Effective mass along ∇x from the ground state's density, in a hexagonal lattice with space group P6₃

In the infinite continuum, H = −∇² + (∇²√ρ)/√ρ has ground state √ρ, where

ρ = 1 − 0.15 C₁ − 0.2 C₂ − 0.2 C₃
C₁ = [sin x − sin y − sin(x − y)] sin z
C₂ = [sin x − sin y − sin(x − y)] cos z
C₃ = [sin(2x − y) − sin(x − 2y) − sin(x + y)] sin z

The coordinates are the phases of the reciprocal basis vectors, in which ∇² = ∂x² + ∂x∂y + ∂y² + 1.5∂z². For small k along ∇x the lowest band is φ|k|². Bound φ = m/m*, which is also a mean-field condensate's superfluid fraction at this density.

Bounds and percentage ranges are rounded outwards (lower limits down, upper ones up). Percentages come from the printed numbers.

For periodic u, the state √ρ exp(iκ(x + u)) has energy κ²J, where J = ⟨ρ|∇(x + u)|²⟩ is a mean over the cell. The best u is exact to order κ², so φ = min J. Subdividing the cell proves 0.35 ≤ ρ ≤ 1.65, so φ ≥ 0.35. By Cauchy–Schwarz, any conserved current also gives a lower bound. A uniform one gives φ ≥ 1/⟨1/ρ⟩ ≥ 0.91. At fixed x, ρ averages to 1, so no u(x) improves on φ ≤ 1.

Any u has a residual r = ∇·ρ∇(x + u), and correcting it would lower J by exactly ⟨r (−∇·ρ∇)⁻¹ r⟩. Replacing ρ there by its extremes puts the minimum between J − R/0.35 and J − R/1.65, where R = ⟨r (−∇²)⁻¹ r⟩. These 36 waves are needed, with −∇²f = tf:

wave | t | mean square
f₁ = cos x cos z | 2.5 | 1/4
f₂ = cos x sin z | 2.5 | 1/4
f₃ = cos(x − y) cos z | 2.5 | 1/4
f₄ = cos(x − y) sin z | 2.5 | 1/4
f₅ = cos y cos z | 2.5 | 1/4
f₆ = cos y sin z | 2.5 | 1/4
f₇ = cos(2x − y) sin z | 4.5 | 1/4
f₈ = cos(x + y) sin z | 4.5 | 1/4
f₉ = sin x | 1 | 1/2
f₁₀ = sin(x − y) | 1 | 1/2
f₁₁ = sin(x + y) | 3 | 1/2
f₁₂ = sin(x − 2y) | 3 | 1/2
f₁₃ = sin 2x | 4 | 1/2
f₁₄ = sin(2x − 2y) | 4 | 1/2
f₁₅ = sin(3x − y) | 7 | 1/2
f₁₆ = sin(3x − 2y) | 7 | 1/2
f₁₇ = sin x sin 2z | 7 | 1/4
f₁₈ = sin x cos 2z | 7 | 1/4
f₁₉ = sin(x − y) sin 2z | 7 | 1/4
f₂₀ = sin(x − y) cos 2z | 7 | 1/4
f₂₁ = sin 3x | 9 | 1/2
f₂₂ = sin(3x − 3y) | 9 | 1/2
f₂₃ = sin(x + y) cos 2z | 9 | 1/4
f₂₄ = sin(x − 2y) cos 2z | 9 | 1/4
f₂₅ = sin 2x sin 2z | 10 | 1/4
f₂₆ = sin 2x cos 2z | 10 | 1/4
f₂₇ = sin(2x − 2y) sin 2z | 10 | 1/4
f₂₈ = sin(2x − 2y) cos 2z | 10 | 1/4
f₂₉ = sin(4x − 2y) | 12 | 1/2
f₃₀ = sin(3x − y) sin 2z | 13 | 1/4
f₃₁ = sin(3x − y) cos 2z | 13 | 1/4
f₃₂ = sin(3x − 2y) sin 2z | 13 | 1/4
f₃₃ = sin(3x − 2y) cos 2z | 13 | 1/4
f₃₄ = sin 3x cos 2z | 15 | 1/4
f₃₅ = sin(3x − 3y) cos 2z | 15 | 1/4
f₃₆ = sin(4x − 2y) cos 2z | 18 | 1/4

∇x·∇C₁ = f₂ − 0.5 f₄ − 0.5 f₆, ∇x·∇C₂ = f₁ − 0.5 f₃ − 0.5 f₅ and ∇x·∇C₃ = 1.5 f₇ − 1.5 f₈. So u = 0 has r = −0.2 f₁ − 0.15 f₂ + 0.1 f₃ + 0.075 f₄ + 0.1 f₅ + 0.075 f₆ − 0.3 f₇ + 0.3 f₈ and R = 0.2²×(1/4)/2.5 + 0.15²×(1/4)/2.5 + 0.1²×(1/4)/2.5 + 0.075²×(1/4)/2.5 + 0.1²×(1/4)/2.5 + 0.075²×(1/4)/2.5 + 0.3²×(1/4)/4.5 + 0.3²×(1/4)/4.5 ≈ 0.01938, giving 0.944 ≤ φ ≤ 0.989. Next vary u in f₇.

−∇·(C₁∇f₇) = (3/8) f₉ − (3/8) f₁₀ − (3/4) f₁₃ + (3/4) f₁₄ + (9/8) f₁₅ − (9/8) f₁₆ − (9/8) f₁₈ + (9/8) f₂₀ + (3/2) f₂₆ − (3/2) f₂₈ − (15/8) f₃₁ + (15/8) f₃₃
−∇·(C₂∇f₇) = (9/8) f₁₇ − (9/8) f₁₉ − (3/2) f₂₅ + (3/2) f₂₇ + (15/8) f₃₀ − (15/8) f₃₂
−∇·(C₃∇f₇) = (3/8) f₁₁ + (3/8) f₁₂ − (9/8) f₂₁ − (9/8) f₂₂ − (9/8) f₂₃ − (9/8) f₂₄ + (3/2) f₂₉ + (15/8) f₃₄ + (15/8) f₃₅ − (9/4) f₃₆

With coefficient c₇, J = 1 + 0.15 c₇ + 1.125 c₇². Near its minimum, u = −0.067 f₇ has J ≈ 0.9950 and
r = −0.2 f₁ − 0.15 f₂ + 0.1 f₃ + 0.075 f₄ + 0.1 f₅ + 0.075 f₆ + 0.0015 f₇ + 0.3 f₈ − 0.00376875 f₉ + 0.00376875 f₁₀ − 0.005025 f₁₁ − 0.005025 f₁₂ + 0.0075375 f₁₃ − 0.0075375 f₁₄ − 0.01130625 f₁₅ + 0.01130625 f₁₆ − 0.015075 f₁₇ + 0.01130625 f₁₈ + 0.015075 f₁₉ − 0.01130625 f₂₀ + 0.015075 f₂₁ + 0.015075 f₂₂ + 0.015075 f₂₃ + 0.015075 f₂₄ + 0.0201 f₂₅ − 0.015075 f₂₆ − 0.0201 f₂₇ + 0.015075 f₂₈ − 0.0201 f₂₉ − 0.025125 f₃₀ + 0.01884375 f₃₁ + 0.025125 f₃₂ − 0.01884375 f₃₃ − 0.025125 f₃₄ − 0.025125 f₃₅ + 0.03015 f₃₆.
Then R ≈ 0.0146 (its largest parts being 34% from f₈, 27% from f₁ and 15% from f₂), so 0.953 ≤ φ ≤ 0.987. The best u has the symmetry of ∇x·∇ρ, and all such waves up to a cutoff give:

symmetrized waves in u | J ≤ | φ ≥ | φ ≤ | width/(1 − φ) | time
23 with t ≤ 4.5 | 0.9806 | 0.9785 | 0.9801 | 7.9% | 0.8 ms
53 with t ≤ 8.5 | 0.9805 | 0.9786 | 0.9801 | 7.4% | 0.8 ms
121 with t ≤ 14.5 | 0.97987 | 0.97952 | 0.97980 | 1.4% | 7 ms
271 with t ≤ 26.5 | 0.979739 | 0.979716 | 0.979735 | 0.094% | 9 ms

So 1.020684 ≤ m*/m ≤ 1.020704. Second order in ρ − 1 gives 1 − 0.01938, which is provably too high, by 4.3% to 4.5% of 1 − φ. Along ∇z, φ lies in [0.9597, 0.9598], so that direction is heavier.

Changing the modulation gives:

ρ | second order | certified φ
1 − 0.075 C₁ − 0.1 C₂ − 0.1 C₃ | 0.9952 | [0.9951, 0.9952]
1 − 0.2 C₂ − 0.2 C₃ | 0.9840 | [0.9834, 0.9835]
1 − 0.15 C₁ − 0.2 C₃ | 0.9866 | [0.9861, 0.9862]
1 − 0.15 C₁ − 0.2 C₂ | 0.9906 | [0.9903, 0.9904]